Building the Kantorovich potential of four electrons on 10 sites of a kagome lattice

A finite lattice model has four electrons, at most one per site. Along two unit vectors at 60°, the sites are A (2,0), B (3,0), C (4,0), D (2,1), E (1,2), F (2,2), G (2,3), H (0,4), J (1,4), K (2,4):

  A B C
   D
  E F
     G
  H J K

The Coulomb pair energy 100/r is rounded to w = 100, 58, 50, 38, 33, 29, 28, 25 at squared distances r² = 1, 3, 4, 7, 9, 12, 13, 16. The mean occupations are ρ = A 0.3, B 0.2, C 0.5, D 0.3, E 0.6, F 0.3, G 0.4, H 0.4, J 0.6, K 0.4. A plan is a mixture of configurations (lists of occupied sites) with these means, and V is the least mean repulsion of any plan. No quantum state with these occupations has less.

The pair energies are
    B   C   D   E   F   G  H   J   K
A 100  50 100  58  50  33 29  28  25
B     100 100  50  58  38 28  29  28
C          58  38  50  38 25  28  29
D             100 100  50 38  38  33
E                 100  58 58  50  38
F                     100 50  58  50
G                         58 100 100
H                            100  50
J                                100

Given any potential u on the sites, call a configuration's repulsion minus its sum of u its net energy. If c is the lowest of the 210 net energies, averaging gives V ≥ c + Σ u_i ρ_i. Start from the Hartree potential Σ_{j≠i} w_ij ρ_j, rounded: u = A 176, B 212, C 144, D 240, E 198, F 256, G 240, H 191, J 207, K 195. The lowest is BFHK, with c = 264 − 212 − 256 − 191 − 195 = −590, so V ≥ −590 + 809.4 = 219.4.

If every lowest configuration has at most k electrons in a set S, but ρ(S) > k, raising u on S by δ gains δ(ρ(S) − k), until a fuller configuration ties. Each step scans many sets for an S with a large gain. It lists the configurations that are lowest, then one that ties with them soonest and its present net energy.
1. S = CEJ has ρ = 1.7 but gets none from BFHK. BEGJ has 2 there, at 325 − 212 − 198 − 240 − 207 = −532, so δ = 58/2 = 29. Now u = (176, 212, 173, 240, 227, 256, 240, 191, 236, 195), c = −590, V ≥ 268.7.
2. S = ACDEK has ρ = 2.1 but gets 1 from BEGJ, BFHK. CDHK has 3 there, at 233 − 173 − 240 − 191 − 195 = −566, so δ = 24/2 = 12. Now u = (188, 212, 185, 252, 239, 256, 240, 191, 236, 207), c = −602, V ≥ 281.9.
3. S = ADEFGHJK has ρ = 3.3 but gets 3 from BEGJ, BFHK, CDHK. AFHK has 4 there, at 254 − 188 − 256 − 191 − 207 = −588, so δ = 14. Now u = (202, 212, 185, 266, 253, 270, 254, 205, 250, 221), c = −644, V ≥ 286.1.
4. S = CEFGK has ρ = 2.2 but gets 2 from AFHK, BEGJ, BFHK, CDHK. CEFJ has 3 there, at 324 − 185 − 253 − 270 − 250 = −634, so δ = 10. Now u = (202, 212, 195, 266, 263, 280, 264, 205, 250, 231), c = −664, V ≥ 288.1.
5. S = ACEGHJK has ρ = 3.2 but gets at most 3 from AFHK, BEGJ, BFHK, CDHK, CEFJ, CEFK. CEGJ has 4 there, at 312 − 195 − 263 − 264 − 250 = −660, so δ = 4. Now u = (206, 212, 199, 266, 267, 280, 268, 209, 254, 235), c = −676, V ≥ 288.9.
6. S = ADE has ρ = 1.2 but gets 1 from AFHK, BEGJ, CDHK, CEFJ, CEFK, CEGJ. ACEJ has 2 there, at 252 − 206 − 199 − 267 − 254 = −674, so δ = 2. Now u = (208, 212, 199, 268, 269, 280, 268, 209, 254, 235), c = −678, V ≥ 289.3.

The lowest configurations can now be mixed into ρ, and such a plan attains the bound:
probability | configuration | repulsion | sum of u
0.3 | AFHK | 50 + 29 + 25 + 50 + 50 + 50 = 254 | 932
0.2 | BEGJ | 50 + 38 + 29 + 58 + 50 + 100 = 325 | 1003
0.2 | CDEJ | 58 + 38 + 28 + 100 + 38 + 50 = 312 | 990
0.2 | CEGJ | 38 + 38 + 28 + 58 + 50 + 100 = 312 | 990
0.1 | CDHK | 58 + 25 + 29 + 38 + 33 + 50 = 233 | 911
Hence V = 0.3·254 + 0.2·325 + 0.2·312 + 0.2·312 + 0.1·233 = 289.3, which is 115.54 below the mean field, Σ_{i<j} w_ij ρ_i ρ_j = 404.84. Relative to that 115.54, the gap was 60% initially, 18% after step 1, 2.8% after step 3 and 0.35% after step 5.